Four protons in the 0h9/2 shell with a schematic force: bounds on the lowest I = 2 level

Four protons occupy one j = 9/2 orbit, a finite basis of 10 states. In MeV,
H = −2 n₀ − 3 n₂ + n₄ + 3 n₆ − 2 n₈,
where n_J counts the pairs of angular momentum J = 0, 2, …, 8. Bound E, the lowest of the two levels with total spin I = 2.

Bounds are rounded outwards (lower ones down, upper ones up), and the certificate's collected terms down. Gaps and percentages come from the printed numbers.

⟨H⟩ depends only on the mean n_J ≥ 0, so minimizing it under any conditions that every state obeys bounds E from below. There are 4·3/2 = 6 pairs, so E ≥ 6·(−3) = −18. Written as a sum over pairs, I² fixes X = 6 n₂ + 20 n₄ + 42 n₆ + 72 n₈ at I(I + 1) + 4·2·j(j + 1) = 6 + 198 = 204. These sum rules give −15.46, at n₂ = 38/11 and n₈ = 28/11.

The square of the rank-k multipole operator (k = 2, …, 9) can't be negative. Recoupled into pairs, it is G_k = 4 + 2 Σ R_k(J) n_J ≥ 0, with R_k(J) = −10{9/2 9/2 J; 9/2 9/2 k} (a 6j symbol). With v particles unpaired (the seniority), the quasi-spin Casimir gives n₀ = (4 − v)(8 − v)/20. The levels divide into 1 with v = 2 and 1 with v = 4, so n₀ ≤ 3/5.

Of these 9 inequalities the minimum violates one. Each step imposes the violated one that raises the bound most. Bounds come from the unrounded minima.
1. G₃ = 4 − (858 n₀ + 299 n₂ − 347 n₄ − 160 n₆ + 420 n₈)/429 is −0.900 there. Imposing G₃ ≥ 0 gives E ≥ −13.28, at n₂ ≈ 3.00, n₄ ≈ 0.575 and n₈ ≈ 2.42.
Now all 9 hold. For a certificate, subtract the conditions with rounded multipliers, collect terms, and give all 6 pairs the lowest coefficient:
H ≥ H − 2.42 G₃ − 0.0255 (X − 204)
≥ −4.478 + 2.840 n₀ − 1.467 n₂ − 1.468 n₄ + 1.026 n₆ − 1.467 n₈
≥ −4.478 − 6·1.468 ≥ −13.29. The unrounded certificate, which isn't printed, proves the stronger −13.28.
Leaving out one group at a time, the linear program falls to −15.46 without the odd-rank G_k, and can spare seniority or the even-rank G_k.

Trial states in this sector bound E from above. The one of seniority 2, with n_J ≈ 0.60, 1.43, 1.22, 0.89, 1.85, gives E ≤ −5.31. One of greatest G₂, with n_J ≈ 0.56, 1.36, 1.58, 0.52, 1.98, gives E ≤ −6.00. The best I = 2 vector in 16 determinants (9 ms), with n_J ≈ 0.54, 1.34, 1.67, 0.46, 1.99, gives E ≤ −6.02. The best vector's excess of 7.27 MeV over −13.29 comes from the certificate's terms (multiplier times value in the unrounded state), led by 2.42·1.56 for G₃ (52%), 4.308·0.539 for n₀ (32%) and 2.494·0.463 for n₆ (16%).

For O of the form a†a†a† (T1) or a†a†a (T2), the three-body terms of O†O + OO† ≥ 0 cancel, which leaves 22 matrix conditions on the n_J, of size ≤ 5. Step 1 violates ten, above all T2 at rank 15/2. That one implies −129 n₀ − 69 n₂ + 118 n₄ + 127 n₆ − 13 n₈ ≥ 0, where step 1 has −171, and this cut alone gives −9.59. With all 22, a minimum (uncertified) has n_J ≈ 0.04, 2.24, 1.18, 0.52, 2.01.
conditions | E ≥ | gap | time
sum rules | −15.46 | 168% | <1 ms
linear program | −13.28 | 129% | <1 ms
+ T1 | −9.74 | 66% | 10 ms
+ T2 | −8.08 | 37% | 30 ms
Gaps to the upper bound are shares of the 5.62 MeV of binding below −0.40, the mean energy of all states. So −8.08 ≤ E ≤ −6.02 MeV, with the lower bound from the T2 row, whose own certificate isn't printed.

Adding ⟨H⟩ ≤ −6.02 and extremizing each n_J encloses its mean in the true lowest state.
J | linear program | + T1, T2
0 | 0.00 to 0.60 | 0.00 to 0.60
2 | 0.97 to 3.12 | 1.10 to 2.34
4 | 0.00 to 2.50 | 0.74 to 2.05
6 | 0.00 to 1.71 | 0.19 to 1.16
8 | 1.62 to 2.43 | 1.75 to 2.10
An average state has n₂ = 2/3, so the lowest one has at least 1.6 times as many J = 2 pairs.